Closed-form bounds for 9,10-anthraquinodimethane in the Hubbard model

The molecule is C₁₆H₁₂, with the SMILES C=C1C2=CC=CC=C2C(=C)C2=CC=CC=C12. Its 16 carbons, numbered in that order, have one π orbital each, and the 18 bonds are 1–2–…–10, 11–12–13–14–15–16, 2–16, 3–8, 9–11 and 11–16. The Hamiltonian is H = −t Σ hᵢⱼ + U Σ nᵢ↑nᵢ↓, where hᵢⱼ = Σσ (c†ᵢσ cⱼσ + h.c.) hops along a bond. Here t = 1 and U = 12, so energies are in units of t.

We bracket E₀, the lowest energy of this finite lattice model with 16 π electrons, from the bond graph and its spectrum. Working figures are rounded, while bounds come from interval arithmetic.

Bounds are rounded outwards (lower ones down, upper ones up), and working figures to the nearest. Gaps and percentages come from the printed bounds.

The graph is bipartite, with the eight atoms 1, 3, 5, 7, 9, 12, 14 and 16 on one sublattice and eight on the other, so by Lieb's theorem the ground state has spin 0. Its adjacency matrix A has no zero eigenvalues, and the eigenvalues are ±x, where y = x² solves y⁸ − 18y⁷ + 127y⁶ − 456y⁵ + 903y⁴ − 998y³ + 593y² − 168y + 16 = 0. So x = 2.49889, 2, 1.66240, 1.49592, 1 (twice), 0.75737 and 0.42494. Dropping the repulsion gives E₀ ≥ −2Σx ≥ −21.680.

At half filling the repulsion equals 6Σ(nᵢ − 1)². Give each atom all of its repulsion and half of each hop. Its d neighbours act as one orbital with hopping √d/2, so that star's lowest energy is 3 − √(9 + d). With two of degree 1, eight of degree 2 and six of degree 3, E₀ ≥ −2×0.1623 − 8×0.3167 − 6×0.4642 = −5.6434.

Langer and Mattis's bound splits H − 48 by spin, into two copies of Tσ + 3Σsᵢ(nᵢσ − ½), where Tσ is one spin's hopping and sᵢ = 2nᵢ,−σ − 1 = ±1 is conserved. With s the diagonal matrix of those signs, each is at least −½tr√(A² + 9 − 3(As + sA)). Changing sign on one sublattice reverses only the last term, so by concavity it can be dropped:
E₀ ≥ 48 − tr√(A² + 9) ≈ 48 − 2(3.9044 + 3.6056 + 3.4298 + 3.3523 + 2×3.1623 + 3.0941 + 3.0299) = −5.4814, and the certified bound is E₀ ≥ −5.482.

For upper bounds, let the two spins fill the negative levels of −A with opposite staggered potentials ±Δ. At Δ = 5.8, with ω = √(x² + Δ²), each eigenvalue ±x contributes −x²/ω to the hopping energy and Δ/ω to the total staggered moment.

x | eigenvalues | ω | x²/ω | Δ/ω
2.49889 | 2 | 6.31541 | 0.98876 | 0.91839
2.00000 | 2 | 6.13514 | 0.65198 | 0.94537
1.66240 | 2 | 6.03354 | 0.45804 | 0.96129
1.49592 | 2 | 5.98981 | 0.37360 | 0.96831
1.00000 | 4 | 5.88558 | 0.16991 | 0.98546
0.75737 | 2 | 5.84924 | 0.09807 | 0.99158
0.42494 | 2 | 5.81555 | 0.03105 | 0.99733

The hopping energy is −5.88264, and the moment per atom is m = 0.969149. Each atom's double occupancy is (1 − mᵢ²)/4, and uneven moments only lower the total, so this spin-density wave's repulsion is at most 48(1 − m²) ≈ 2.91601, and E₀ ≤ −2.966. A self-consistent unrestricted determinant reaches −2.970, with |n↑ − n↓| = 0.99 (1, 10), 0.97 (4, 5, 6, 7, 12, 13, 14, 15) and 0.96 (2, 3, 8, 9, 11, 16) on the atoms in brackets.

A product of singlets puts the six-electron ground state on the hexagons {3, 4, 5, 6, 7, 8} and {11, 12, 13, 14, 15, 16} (at most −1.3998 each) and the two-electron one on 1–2 and 9–10 (6 − √40 = −0.3246 each). The other four bonds average to zero, so E₀ ≤ −3.448.

With the product of singlets, −5.482 ≤ E₀ ≤ −3.448, a gap of 59% of that state's binding energy from separate atoms. Redoing the closed-form constructions at other U, with Δ retuned (to 0, the free determinant, for U ≤ 2), gives:

U | E₀ ≥ | ≤ spin-density wave | ≤ product of singlets | gap to the best of these
0.5 | −19.801 | −19.679 | −18.081 | 0.62%
1 | −18.154 | −17.679 | −16.325 | 2.7%
2 | −15.446 | −13.679 | −13.290 | 13%
4 | −11.673 | −8.234 | −8.994 | 30%
8 | −7.566 | −4.390 | −5.040 | 50%
16 | −4.262 | −2.235 | −2.613 | 63%